Valence bonds for a Heisenberg magnet on a graph of six sites and six bonds

Site i has spin sᵢ and spin vector Sᵢ (ħ = 1). Enclose the lowest level E₀ of total spin 0, for
  (a) H = S₁·S₂ + S₂·S₃ + S₂·S₄ + S₂·S₅ + S₂·S₆ + 2S₅·S₆, with all spins 1/2
  (b) H = 2S₁·S₂ + 2S₂·S₃ + 2S₂·S₄ + 3S₂·S₅ + S₂·S₆ + 2S₅·S₆, with all spins 1/2
  (c) H = 3S₁·S₂ + 3S₂·S₃ + 3S₂·S₄ + S₂·S₅ + S₂·S₆ + S₅·S₆, with all spins 1/2
  (d) H = S₁·S₂ + S₂·S₃ + S₂·S₄ + S₂·S₅ + 5S₂·S₆ + S₅·S₆, with all spins 1/2

(a) Let (i j) be the singlet ↑ᵢ↓ⱼ − ↓ᵢ↑ⱼ. A basis is a = (1 2)(3 4)(5 6), b = (1 6)(2 3)(4 5), c = (1 2)(3 6)(4 5), d = (1 4)(2 3)(5 6), e = (1 6)(2 5)(3 4). The operator Tᵢⱼ = ½ − 2Sᵢ·Sⱼ is 1 minus the swap, and crossed bonds reduce by (1 3)(2 4) = (1 2)(3 4) + (1 4)(2 3). It turns a, b, c, d, e into
  T₁₂: 2a, −c, 2c, −a, −a
  T₂₃: −d, 2b, −b, 2d, −b
  T₂₄: a + d, b + e, −a − b − d − e, a + d, b + e
  T₂₅: −e, −e, a + b + c + d + e, a + b + c + d + e, 2e
  T₂₆: a + e, b + c, b + c, −a − b − c − e, a + e
  T₅₆: 2a, −d, −a, 2d, −a
Here H = 7/4 + K/2 with K = −T₁₂ − T₂₃ − T₂₄ − T₂₅ − T₂₆ − 2T₅₆, and
  Ka = −8a
  Kb = −4b + 2d
  Kc = 2a − 4c
  Kd = −8d
  Ke = 2a − 4e

The characteristic polynomial is x⁵ + 28x⁴ + 304x³ + 1600x² + 4096x + 4096 = (x + 4)³(x + 8)². The lowest root is −8. Hence E₀ = −9/4 = −2.25. The best single pairing, (1 3)(2 4)(5 6), has −9/4, and is exact.

(b) Here H = 3 + K/2 with K = −2T₁₂ − 2T₂₃ − 2T₂₄ − 3T₂₅ − T₂₆ − 2T₅₆, and
  Ka = −11a + 2e
  Kb = −7b + c + 2d + e
  Kc = a − 8c − d − e
  Kd = −2a − 2b − 2c − 13d − 2e
  Ke = 3a − 9e

The characteristic polynomial is x⁵ + 48x⁴ + 906x³ + 8408x² + 38409x + 69192 = (x + 8)(x² + 20x + 93)². The lowest root is −10 − √7 ≈ −12.6458. Hence E₀ = −2 − √7/2 ≈ −3.3229. The best single pairing, (1 3)(2 4)(5 6), has −3, so resonance supplies about 9.7% of E₀.

(c) Here H = 3 + K/2 with K = −3T₁₂ − 3T₂₃ − 3T₂₄ − T₂₅ − T₂₆ − T₅₆, and
  Ka = −12a
  Kb = −10b + 2c + d − 2e
  Kc = 3a + 4b − 8c + 2d + 2e
  Kd = −12d
  Ke = 3a − 6e

The characteristic polynomial is x⁵ + 48x⁴ + 900x³ + 8208x² + 36288x + 62208 = (x + 6)²(x + 12)³. The lowest root is −12. Hence E₀ = −3. The best single pairing, (1 3)(2 4)(5 6), has −3, and is exact.

(d) Here H = 5/2 + K/2 with K = −T₁₂ − T₂₃ − T₂₄ − T₂₅ − 5T₂₆ − T₅₆, and
  Ka = −10a − 4e
  Kb = −8b − 4c + d
  Kc = a − 4b − 8c
  Kd = 4a + 4b + 4c − 6d + 4e
  Ke = −3a − 8e

The characteristic polynomial is x⁵ + 40x⁴ + 604x³ + 4288x² + 14416x + 18496 = (x + 4)(x² + 18x + 68)². The lowest root is −9 − √13 ≈ −12.6056. Hence E₀ = −2 − √13/2 ≈ −3.8028. The best single pairing, (1 3)(2 6)(4 5), has −15/4, so resonance supplies about 1.4% of E₀.